Hydrogen in a three-quarter ball with a Neumann wall: Temple and Lehmann bounds

In atomic units, H = −½∇² − 1/r acts in the 3D continuum region r < 1.5, 0 < φ < 3π/2, with ∂ψ/∂r = 0 at r = 1.5 and ψ = 0 on the flat part of the boundary. The wave function is regular at r = 0. Enclose E, the second level with the angular factor (sin θ)^(2/3) sin(2φ/3). Levels are counted within that sector.

Bounds, including intermediate ones, are rounded outwards (lower ones down, upper ones up). Gaps and percentages come from the printed numbers.

If E < ρ ≤ E₃, the third level, then (H − E)(H − ρ) ≥ 0. That gives Temple's E ≥ ⟨H⟩ − variance/(ρ − ⟨H⟩) whenever ⟨H⟩ < ρ. A polynomial with two nodes whose local energy Hψ/ψ is proved to exceed 15.07 shows that E₃ does too. Rounding down, take ρ = 15.

The angular factor is an eigenfunction of the angular Laplacian with eigenvalue −10/9. Put r = 1.5x and write the radial function as r^(2/3) f(x). On 0 < x < 1,
  Hf = [−6x f″ − 20f′ − 18f]/(27x).
The measure is x^(10/3) dx, and f needs f′(1) = −(2/3)f(1). The first three basis functions are
  f₁ = 5 − 2x,  Hf₁ = −(50/27)/x + 4/3
  f₂ = 8x − 5x²,  Hf₂ = −(160/27)/x + 116/27 + (10/3)x
  f₃ = 11x² − 8x³,  Hf₃ = −572/27 + (190/9)x + (16/3)x²
i, j | ⟨fᵢ, fⱼ⟩ | ⟨fᵢ, Hfⱼ⟩ | ⟨Hfᵢ, Hfⱼ⟩
1, 1 | 2619/988 | −23/26 | 8812/22113
1, 2 | 999/418 | −1453/1976 | 29927/44226
2, 2 | 459/209 | −1071/2717 | 857845/420147
1, 3 | 11232/5225 | −1035/1672 | 93383/120042
2, 3 | 351/175 | −169/1045 | 1836323/660231
3, 3 | 10071/5425 | 613/3325 | 5924849/1269675

The 2×2 secular equation ε² − 4.80216ε − 1.74921 ≈ 0 has roots −0.34015 and 5.1424 (rounded up), so E ≤ 5.1424. Lehmann's vector, which maximizes the Temple bound, is near
  f = 9f₁ − 10f₂ = 45 − 98x + 50x²,
  Hf = (1150/27)/x − 836/27 − (100/3)x,
with ⟨H⟩ = 8568/1667 ≈ 5.1398 and variance 1.267. Subtracting 1.267/9.860 ≈ 0.1285 gives E ≥ 5.011.
The 3×3 secular equation ε³ − 20.4380ε² + 73.3224ε + 27.3517 ≈ 0 has roots −0.34023, 5.1411 and 15.638 (rounded up), so E ≤ 5.1411. Lehmann's vector is near
  f = 7f₁ − 6f₂ − 2f₃ = 35 − 62x + 8x² + 16x³,
  Hf = (610/27)/x + 700/27 − (560/9)x − (32/3)x²,
with ⟨H⟩ ≈ 5.162 and variance 1.329. Subtracting 1.329/9.838 ≈ 0.135 gives E ≥ 5.027.

More polynomials close the gap, which is given relative to Δ = E₃ − E ≈ 9.97:
functions | Ritz upper | Temple with Ritz's vector | Lehmann lower | gap/Δ | seconds
2 | 5.15 | 5.01 | 5.01 | 0.014 | 0.004
3 | 5.15 | 5.01 | 5.02 | 0.013 | 0.004
4 | 5.10385 | 5.10318 | 5.10338 | 4.7e-5 | 0.006
5 | 5.10385 | 5.10317 | 5.10339 | 4.6e-5 | 0.007
7 | 5.10378426 | 5.10378350 | 5.10378375 | 5.1e-8 | 0.007

At ρ = 15, raising the lower bound from 5.02 to 5.10378375 closes 64% of the 3-function gap.

Local-energy bounds on the same level as the outer wall moves:
outer wall's r | lower | upper
1.05 | 11.3783 | 11.3784
1.35 | 6.4958 | 6.4959
1.5 | 5.1037 | 5.1038
1.95 | 2.7376 | 2.7377